Classical Heisenberg spins on the pyrochlore lattice, with J₁, J₂, J₃ and J₅

The infinite pyrochlore lattice has sites (0,0,0), (1,1,0), (1,0,1), (0,1,1), repeated with periods (2,2,0), (2,0,2) and (0,2,2), with metric R² = x² + y² + z². Each site has a classical unit vector S in three dimensions, and H = Σ J Sᵢ·Sⱼ, counting each pair once, with couplings labelled by symmetry class.

class | R² | example | pairs per site
1 | 2 | (0,0,0) to (1,1,0) | 3
2 | 6 | (0,0,0) to (2,−1,1) | 6
3 | 8 | (0,0,0) to (−2,2,0), no site at its midpoint | 3
5 | 14 | (0,0,0) to (3,2,1) | 12

Bound the ground-state energy per site, E₀, for (J₁, J₂, J₃, J₅) = (−10, 4, 3, 2), (5, 2, 2, 1), (−4, 1, 1, −1) and (3, 1, 2, 1).

Decimal bounds are rounded outwards (lower ones down, upper ones up). The field that saturates the spins is rounded up, and gaps come from the printed bounds.

The Luttinger–Tisza method relaxes |S| = 1 on every site to ⟨|S|²⟩ = 1 on average. The energy is then a quadratic form in Fourier modes, so E₀ ≥ min λ(k), where λ is the lowest eigenvalue of Λ = ½ Σ J e^(ik·r), summed over the separations r from one sublattice to another. Here k·r = ux + vy + wz, and the sublattices are those of (0,0,0), (0,1,1), (1,0,1) and (1,1,0). The nonzero upper entries are
Λ₁₁ = J₃(cos(2u−2w) + cos(2u−2v) + cos(2v−2w))
Λ₁₂ = J₁ cos(v+w) + J₂(cos(2u+v−w) + cos(2u−v+w)) + J₅(cos(2u+3v+w) + cos(2u+v+3w) + cos(2u−v−3w) + cos(2u−3v−w))
Λ₁₃ = J₁ cos(u+w) + J₂(cos(u+2v−w) + cos(u−2v−w)) + J₅(cos(3u+2v+w) + cos(3u−2v+w) + cos(u+2v+3w) + cos(u−2v+3w))
Λ₁₄ = J₁ cos(u+v) + J₂(cos(u−v+2w) + cos(u−v−2w)) + J₅(cos(3u+v+2w) + cos(3u+v−2w) + cos(u+3v+2w) + cos(u+3v−2w))
Λ₂₂ = J₃(cos(2u+2v) + cos(2u+2w) + cos(2v−2w))
Λ₂₃ = J₁ cos(u−v) + J₂(cos(u+v+2w) + cos(u+v−2w)) + J₅(cos(3u−v+2w) + cos(3u−v−2w) + cos(u−3v+2w) + cos(u−3v−2w))
Λ₂₄ = J₁ cos(u−w) + J₂(cos(u+2v+w) + cos(u−2v+w)) + J₅(cos(3u+2v−w) + cos(3u−2v−w) + cos(u+2v−3w) + cos(u−2v−3w))
Λ₃₃ = J₃(cos(2u+2v) + cos(2u−2w) + cos(2v+2w))
Λ₃₄ = J₁ cos(v−w) + J₂(cos(2u+v+w) + cos(2u−v−w)) + J₅(cos(2u+3v−w) + cos(2u+v−3w) + cos(2u−v+3w) + cos(2u−3v+w))
Λ₄₄ = J₃(cos(2u+2w) + cos(2u−2v) + cos(2v+2w))

Symmetric points of the zone, with some exact eigenvalues, are:
k₁ = (0°, 0°, 0°): 3J₃ − J₁ − 2J₂ − 4J₅ (×3), 3J₁ + 6J₂ + 3J₃ + 12J₅
k₂ = (90°, 0°, 0°): J₁ − 2J₂ − J₃ − 4J₅ (×2), 2J₂ + 4J₅ − J₁ − J₃ (×2)
k₃ = (90°, 45°, 0°): J₁ − 2J₂ − J₃ (×2), 2J₂ − J₁ − J₃ (×2)
k₄ = (45°, 45°, 45°): −J₁ − J₃ (×2), 2J₁ − J₃, 3J₃

For (−10, 4, 3, 2), in terms of each class's mean C = ⟨Sᵢ·Sⱼ⟩, the energy per site is E = −30C₁ + 24C₂ + 9C₃ + 24C₅ ≥ −87. A squared sum of the spins a, b, c, … of a cluster is never negative, and averaging it over the cluster's symmetry images constrains these means. Brackets give the classes of its pairs. Elaborate squares can do better than simple ones, but are listed only where they match the best bound from λ.
On the equilateral triangle a (3,1,−2), b (0,0,0), c (2,3,1) [all pairs in class 5], ⟨|a + b + c|²⟩ = 3 + 6C₅, so L₁ = 1 + 2C₅ ≥ 0.
On the tetrahedron a (−1,−1,0), b (0,0,0), c (1,0,1), d (0,1,1) [ab, bc, bd, cd in class 1; ac, ad in 2], L₂ = ⟨|a − 2b + c + d|²⟩ = 7 − 10C₁ + 4C₂ ≥ 0.
On (0,0,0), (−2,2,0), (−2,0,2) [all pairs in class 3], ⟨|a + b + c|²⟩ = 3 + 6C₃, so L₃ = 1 + 2C₃ ≥ 0.
On the tetrahedron a (0,0,0), b (2,3,1), c (3,1,2), d (1,2,3) [bc, bd, cd in 2; ab, ac, ad in 5], ⟨|a + b + c + d|²⟩ = 4 + 6C₂ + 6C₅, so L₄ = 2 + 3C₂ + 3C₅ ≥ 0. So E + 79/2 = 6L₁ + 3L₂ + (9/2)L₃ + 4L₄ ≥ 0.
In floating point, λ = 3, −29, −21, −23 at the symmetric points. The least found is −30.9923, at k = (79.1°, 0°, 0°). A grid of N steps along each reciprocal period misses at most B(2π/N)²/8, where B sums bounds on Λ's second derivatives in those phases. With B = 261/2, the grids N = 8, 64, 8192 (refined only where needed, in interval arithmetic) have the least λ = −29.6400, −30.9896, −30.9922, and so prove E₀ ≥ −39.8, −31.15, −30.9923, in 2 s.
Coplanar spins at azimuth k·r + φ on the site at r (one φ for each sublattice), with k = (79.1°, 0°, 0°), φ = (0°, 0°, 0°, 0°), all at polar angle 90° (as whenever none is given), have C = (0.45940, −0.18343, −0.28566, −0.42654) and E ≤ −30.9922. So −30.9923 ≤ E₀ ≤ −30.9922. Relative to the size of the upper bound, the gaps were 181% (bonds), 27% (squares) and 0.00032% (Luttinger–Tisza, all from the grid and rounding). The lower bound used only ⟨|S|²⟩ = 1, so it holds for every mode. The uniform mode has eigenvalue 27, so at magnetization M, E ≥ −30.9923 + 57.9923M², and a field h ≥ 115.99, which adds −hM, saturates the spins.

For (5, 2, 2, 1), E = 15C₁ + 12C₂ + 6C₃ + 12C₅ ≥ −45.
On the regular tetrahedron a (0,0,0), b (1,1,0), c (1,0,1), d (0,1,1) [all pairs in class 1], ⟨|a + b + c + d|²⟩ = 4 + 12C₁, so L₅ = 1 + 3C₁ ≥ 0.
On a (1,1,0), b (2,2,0), c (1,0,1), d (3,2,1), e (2,0,2), f (3,1,2), g (0,3,3) [ab, ac, bd, ce, df, ef in 1; ad, ae, bc, bf, cf, de in 2; af, be, cd in 3; ag, bg, cg, dg, eg, fg in 5], L₆ = ⟨|a + b + c + d + e + f + g|²⟩ = 7 + 12C₁ + 12C₂ + 6C₃ + 12C₅ ≥ 0. So E + 8 = L₅ + L₆ ≥ 0.
Here λ = −7, −5, −3, −7 at the symmetric points. The least found is −8, at k = (30°, 30°, 0°). The eigenvector there would need |S|² = (0, 2, 2, 0) on the sublattices.
Collinear spins with k = (0°, 0°, 0°), φ = (0°, 180°, 0°, 180°) have C = (−1/3, −1/3, 1, −1/3) and E = −7. Noncoplanar spins with k = (30°, 30°, 0°), φ = (0°, 0°, 180°, 0°) and polar angles (0°, 90°, 90°, 180°) have C = (−1/3, −1/4, 7/12, −1/4) and E = −15/2. So −8 ≤ E₀ ≤ −15/2. The gaps were 500% (bonds) and 6.7% (squares).

For (−4, 1, 1, −1), E = −12C₁ + 6C₂ + 3C₃ − 12C₅ ≥ −33.
On a (0,−1,−1), b (0,0,0), c (−2,2,0), d (1,0,1) [ab, bd in 1; ad in 2; bc in 3; ac, cd in 5], ⟨|b + c − a − d|²⟩ = 4 − 4C₁ + 2C₂ + 2C₃ − 4C₅, so L₇ = 2 − 2C₁ + C₂ + C₃ − 2C₅ ≥ 0. So E + 15 = 6L₇ + 3(1 − C₃) ≥ 0.
Here λ = −15, −3, −7, −9 at the symmetric points. The least found is −15, at k₁.
Collinear spins with k = (0°, 0°, 0°), φ = (0°, 0°, 0°, 0°) have C = (1, 1, 1, 1) and E = −15. So E₀ = −15. The gaps were 120% (bonds) and 0 (squares).

For (3, 1, 2, 1), E = 9C₁ + 6C₂ + 6C₃ + 12C₅ ≥ −33.
On a (0,0,0), b (1,1,0), c (3,2,1), d (3,1,2), e (1,3,2) [ab, cd in 1; bc, ce in 2; bd, be, de in 3; ac, ad, ae in 5], L₈ = ⟨|a + b + c + d + e|²⟩ = 5 + 4C₁ + 4C₂ + 6C₃ + 6C₅ ≥ 0. So E + 35/4 = (9/4)L₁ + L₅ + (1/4)L₆ + (3/4)L₈ ≥ 0.
Here λ = −3, −5, −3, −5 at the symmetric points. The least found is −5.6773, at k = (90°, 21°, 21°). With B = 225/4, the grids N = 8, 64, 8192 have the least λ = −5.6676, −5.6736, −5.6773, and so prove E₀ ≥ −10.1, −5.742, −5.6774, in 7 s. The eigenvector there would need |S|² = (0.46, 0.46, 1.54, 1.54) on the sublattices.
Coplanar spins with k = (90°, 26.2°, 26.2°), φ = (0°, 180°, 0°, 0°) have C = (−0.22936, 0.24456, −0.28267, −0.25384) and E ≤ −5.3389. So −5.6774 ≤ E₀ ≤ −5.3389. The gaps were 518% (bonds), 64% (squares) and 6.3% (Luttinger–Tisza).